O(4) quantum rotors on the face-centred cubic lattice

Each site of the infinite face-centred cubic lattice has a unit vector n with 4 components, whose squared angular momentum L² has levels l(l + 2). A site has 12 neighbours.
H = ½ Σ L_i² − (2/3) Σ_⟨ij⟩ n_i·n_j.
Bound the ground-state energy per site, e.

Bounds are rounded outwards (lower ones down, upper ones up). Gaps come from the printed bounds.

Write the coupling as −4n·γn, where the matrix γ has 1/12 on bonds. Then −1 ≤ γ ≤ 1, and dropping L² gives e ≥ −4. Next give each bond the share |γ_ij| of its ends' kinetic energy. Its ground state is rotation invariant, and there it is |γ_ij| times the pendulum L² − 8 cos θ, with cos θ = n_i·n_j, which is tridiagonal on the zonal harmonics C_l, since cos θ C_l = ((l + 2)C_(l+1) + l C_(l−1))/(2l + 2). Its off-diagonal entries are negative, so putting any positive numbers in place of the C_l bounds it by the least ratio of a row's value to its C_l. Successive ratios C_l/C_(l−1) = 0.417, 0.256, 0.171, 0.142, 1, 1, … give at least −3.336. The shares add up to ½ per site, so e ≥ −1.668.

Completing a square gives L_i² ≥ div F_i − F_i² for any tangent field F_i. For a matrix B = b(γ), let F_i be the part of (Bn)_i tangent to the sphere, and s = n_i·(Bn)_i. Then L_i² ≥ 3(B_ii − s) + s² − (Bn)_i², and s² − 3s ≥ −9/4. What is left of H is a quadratic form in unit vectors, which its extreme eigenvalue bounds, so
e ≥ (3/2) tr b − 9/8 − ½ max(b² + 8γ),
with the trace taken per site and the maximum over −1 ≤ γ ≤ 1. Closed walks give tr γ² = 12/12² = 1/12, tr γ³ = 48/12³ = 1/36, tr γ⁴ = 540/12⁴, tr γ⁵ = 4320/12⁵ and tr γ⁶ = 42240/12⁶, while tr γ = 0.
b = 2.5 − 1.6γ has tr b = 2.5 and b² + 8γ = 6.25 + 2.56γ² ≤ 8.81, so e ≥ −1.780.
b = 2.83 − 1.54γ − 1.09γ² has tr b ≈ 2.73917 and b² + 8γ = 8.0089 − 0.7164γ − 3.7978γ² + 3.3572γ³ + 1.1881γ⁴ ≤ 8.041, so e ≥ −1.037.
b = 2.83 − 1.45γ − 0.76γ² − 0.48γ³ has tr b = 413/150 and b² + 8γ = 8.0089 − 0.207γ − 2.1991γ² − 0.5128γ³ + 1.9696γ⁴ + 0.7296γ⁵ + 0.2304γ⁶ ≤ 8.02, so e ≥ −1.005.
The spherical model's b = √(8 − 8γ) has tr b ≥ 2.7868 by Gauss quadrature, so e ≥ −0.945, which is the spin-wave energy less 9/8.

From above, independent rotors with |ψ|² = exp(κ cos θ) have ⟨cos θ⟩ = m(κ) = I₂(κ)/I₁(κ) and energy (3/8)κm − 4m². At κ = 4.3, m = 0.6789 and e ≤ −0.748. If |ψ|² is the distribution of the directions of correlated Gaussian vectors, the bound is only −0.511.

The table collects the lower bounds, by the degree of b. Gaps to −0.748 are relative to the best trial state's |e|, 0.748.
method | e ≥ | gap | seconds
single bonds | −1.668 | 123% | –
degree 1 | −1.780 | 138% | 0.006
degree 2 | −1.037 | 39% | 0.008
degree 3 | −1.005 | 34% | 0.01
degree 5 | −0.958 | 28% | 0.03
degree 8 | −0.947 | 27% | 0.05
square root | −0.945 | 26% | 0.1
So −0.945 ≤ e ≤ −0.748. Second-order perturbation theory gives −(6 × 4/9)/12 ≈ −0.222, above a trial state. Spin waves give −4 + 3/2 × 2.787 ≈ 0.18, above a trial state.

With N components, the coupling scaled as N(N − 1), and the better lower bound's gap relative to the size of the upper bound:
N | factor | e ≥ (bonds) | e ≥ (square root) | e ≤ | state | gap
2 | 1/6 | −0.298 | −0.223 | −0.153 | product | 46%
3 | 1/2 | −0.855 | −0.530 | −0.401 | product | 32%
5 | 5/3 | −2.744 | −1.471 | −1.194 | product | 23%
9 | 6 | −9.65 | −4.70 | −3.97 | product | 18%
16 | 20 | −31.76 | −14.66 | −12.69 | product | 16%
32 | 248/3 | −130.20 | −58.05 | −53.86 | Gaussian | 7.8%